Landau levels with both Rashba and Dresselhaus coupling

An electron in the continuum plane has H = ½π² + (σ_xπ_y − σ_yπ_x) + 0.8(σ_xπ_x − σ_yπ_y) − 0.125σ_z, with π = p + 0.25(−y, x) for a field B = 0.5, Pauli matrices σ and ħ = m = e = 1. With n the Landau index, the parity (−1)ⁿσ_z is conserved. Enclose E, the second Landau level of parity −1.

Bounds, including intermediate ones, are rounded outwards (lower ones down, upper ones up). Relative gaps and percentages come from the printed numbers.

The state (n, σ_z) has energy ½(n + ½) − 0.125σ_z. The Rashba term joins (n, ↑) to (n + 1, ↓), with the squared element 2·0.5·1²(n + 1) = (n + 1). The Dresselhaus term joins (n, ↓) to (n + 1, ↑), with 0.64(n + 1). The sector is a chain with energies aᵢ and bonds bᵢ from i to i + 1:
i | n, spin | aᵢ | bᵢ²
0 | 0, ↓ | 0.375 | 0.64
1 | 1, ↑ | 0.625 | 2
2 | 2, ↓ | 1.375 | 1.92
3 | 3, ↑ | 1.625 | 4
4 | 4, ↓ | 2.375 | 3.2
5 | 5, ↑ | 2.625 | 6
6 | 6, ↓ | 3.375 | 4.48
7 | 7, ↑ | 3.625 | 8
8 | 8, ↓ | 4.375 | 5.76
9 | 9, ↑ | 4.625 | 10
10 | 10, ↓ | 5.375 | 7.04
11 | 11, ↑ | 5.625 | 12
12 | 12, ↓ | 6.375 | 8.32
13 | 13, ↑ | 6.625 | 14

Cutting the chain gives upper bounds. For lower bounds, Cauchy–Schwarz trades each bond b of the tail for shifts −w and −b²/w of its two sites. If the tail then stays above ε, there are at most as many levels below ε as negative pivots dᵢ = aᵢ − ε − bᵢ²/dᵢ₊₁.

Keep 6 sites, with w alternating between 2.7 and 2.2 from b₅ on. Site 6 becomes 3.375 − 2.2 − 6/2.7 ≥ −1.05, and site 7 becomes 3.625 − 2.7 − 4.48/2.2 ≥ −1.12. Every two sites these rise by 0.26 and 0.42. At ε = −1.12:
  d₅ = 3.745 − 2.7 ≈ 1.045
  d₄ = 3.495 − 3.2/1.045 ≈ 0.4328
  d₃ = 2.745 − 4/0.4328 ≈ −6.50
  d₂ = 2.495 + 1.92/6.50 ≈ 2.79
  d₁ = 1.745 − 2/2.79 ≈ 1.03
  d₀ = 1.495 − 0.64/1.03 ≈ 0.87
With one negative pivot, E ≥ −1.12. The plain cut at ε = −0.41 has
  d₅ = 3.035
  d₄ = 2.785 − 3.2/3.035 ≈ 1.73063
  d₃ = 2.035 − 4/1.73063 ≈ −0.2763
  d₂ = 1.785 + 1.92/0.2763 ≈ 8.73
  d₁ = 1.035 − 2/8.73 ≈ 0.806
  d₀ = 0.785 − 0.64/0.806 ≈ −0.0090
With two negative pivots, E ≤ −0.41.

Keep 12 sites, with w alternating between 2.2 and 1.6 from b₁₁ on. Site 12 becomes 6.375 − 1.6 − 12/2.2 ≥ −0.6796, and site 13 becomes 6.625 − 2.2 − 8.32/1.6 ≥ −0.7750. Every two sites these rise by 0.091 and 0.20. At ε = −0.8746:
  d₁₁ = 6.4996 − 2.2 ≈ 4.2996
  d₁₀ = 6.2496 − 7.04/4.2996 ≈ 4.61223838
  d₉ = 5.4996 − 10/4.61223838 ≈ 3.3314553
  d₈ = 5.2496 − 5.76/3.3314553 ≈ 3.5206259
  d₇ = 4.4996 − 8/3.5206259 ≈ 2.2272768
  d₆ = 4.2496 − 4.48/2.2272768 ≈ 2.2381751
  d₅ = 3.4996 − 6/2.2381751 ≈ 0.8188446
  d₄ = 3.2496 − 3.2/0.8188446 ≈ −0.65835
  d₃ = 2.4996 + 4/0.65835 ≈ 8.575
  d₂ = 2.2496 − 1.92/8.575 ≈ 2.0257
  d₁ = 1.4996 − 2/2.0257 ≈ 0.51229
  d₀ = 1.2496 − 0.64/0.51229 ≈ 0.00031
With one negative pivot, E ≥ −0.8746. The plain cut at ε = −0.8652 has
  d₁₁ = 6.4902
  d₁₀ = 6.2402 − 7.04/6.4902 ≈ 5.15548766448
  d₉ = 5.4902 − 10/5.15548766448 ≈ 3.5505192848
  d₈ = 5.2402 − 5.76/3.5505192848 ≈ 3.6179020943
  d₇ = 4.4902 − 8/3.6179020943 ≈ 2.2789737723
  d₆ = 4.2402 − 4.48/2.2789737723 ≈ 2.2744029143
  d₅ = 3.4902 − 6/2.2744029143 ≈ 0.852144991
  d₄ = 3.2402 − 3.2/0.852144991 ≈ −0.51502949
  d₃ = 2.4902 + 4/0.51502949 ≈ 10.256746
  d₂ = 2.2402 − 1.92/10.256746 ≈ 2.0530061
  d₁ = 1.4902 − 2/2.0530061 ≈ 0.5160188
  d₀ = 1.2402 − 0.64/0.5160188 ≈ −0.000065
With two negative pivots, E ≤ −0.8652.

In exact arithmetic, with gaps relative to the cyclotron energy 0.5:
sites | first w | lower | upper | relative gap | seconds
2 | 2.1 | −1.5 | 1.4 | 5.8 | 0.03
3 | 1.9 | −1.5 | 0.7 | 4.4 | 0.02
4 | 2.1 | −1.4 | 0.3 | 3.4 | 0.04
5 | 1.9 | −1.3 | −0.1 | 2.4 | 0.03
6 | 2.7 | −1.12 | −0.41 | 1.4 | 0.03
8 | 2.4 | −0.90 | −0.70 | 0.40 | 0.03
10 | 2.2 | −0.877 | −0.827 | 0.10 | 0.03
12 | 2.2 | −0.8746 | −0.8652 | 0.019 | 0.04
15 | 1.6 | −0.87384 | −0.87354 | 6.0e-4 | 0.04
18 | 2.1 | −0.8738063 | −0.8738019 | 8.8e-6 | 0.04
22 | 2.1 | −0.8738061295 | −0.8738061237 | 1.2e-8 | 0.04

The eigenstate's weights on sites 0 to 11 are about 0.0893, 0.2176, 0.1059, 0.0027, 0.0258, 0.1222, 0.1461, 0.1314, 0.0845, 0.0434, 0.0201 and 0.0073, with the rest further along (uncertified). The unrounded weights of all sites give ⟨σ_z⟩ ≈ 0.051. Second-order perturbation theory from site 1 gives 0.625 + 0.64/0.25 − 2/0.75 ≈ 0.518, which is above the best upper bound by 278% of 0.5.

The first three levels of each parity:
parity | level | lower | upper
+1 | 1 | −1.37653 | −1.37652
+1 | 2 | −0.88921 | −0.88920
+1 | 3 | −0.41970 | −0.41969
−1 | 1 | −1.37508 | −1.37507
−1 | 2 | −0.87381 | −0.87380
−1 | 3 | −0.35779 | −0.35778
The ground level has parity +1, and the first gap lies between 0.00144 and 0.00146, against 0.25 without spin–orbit coupling.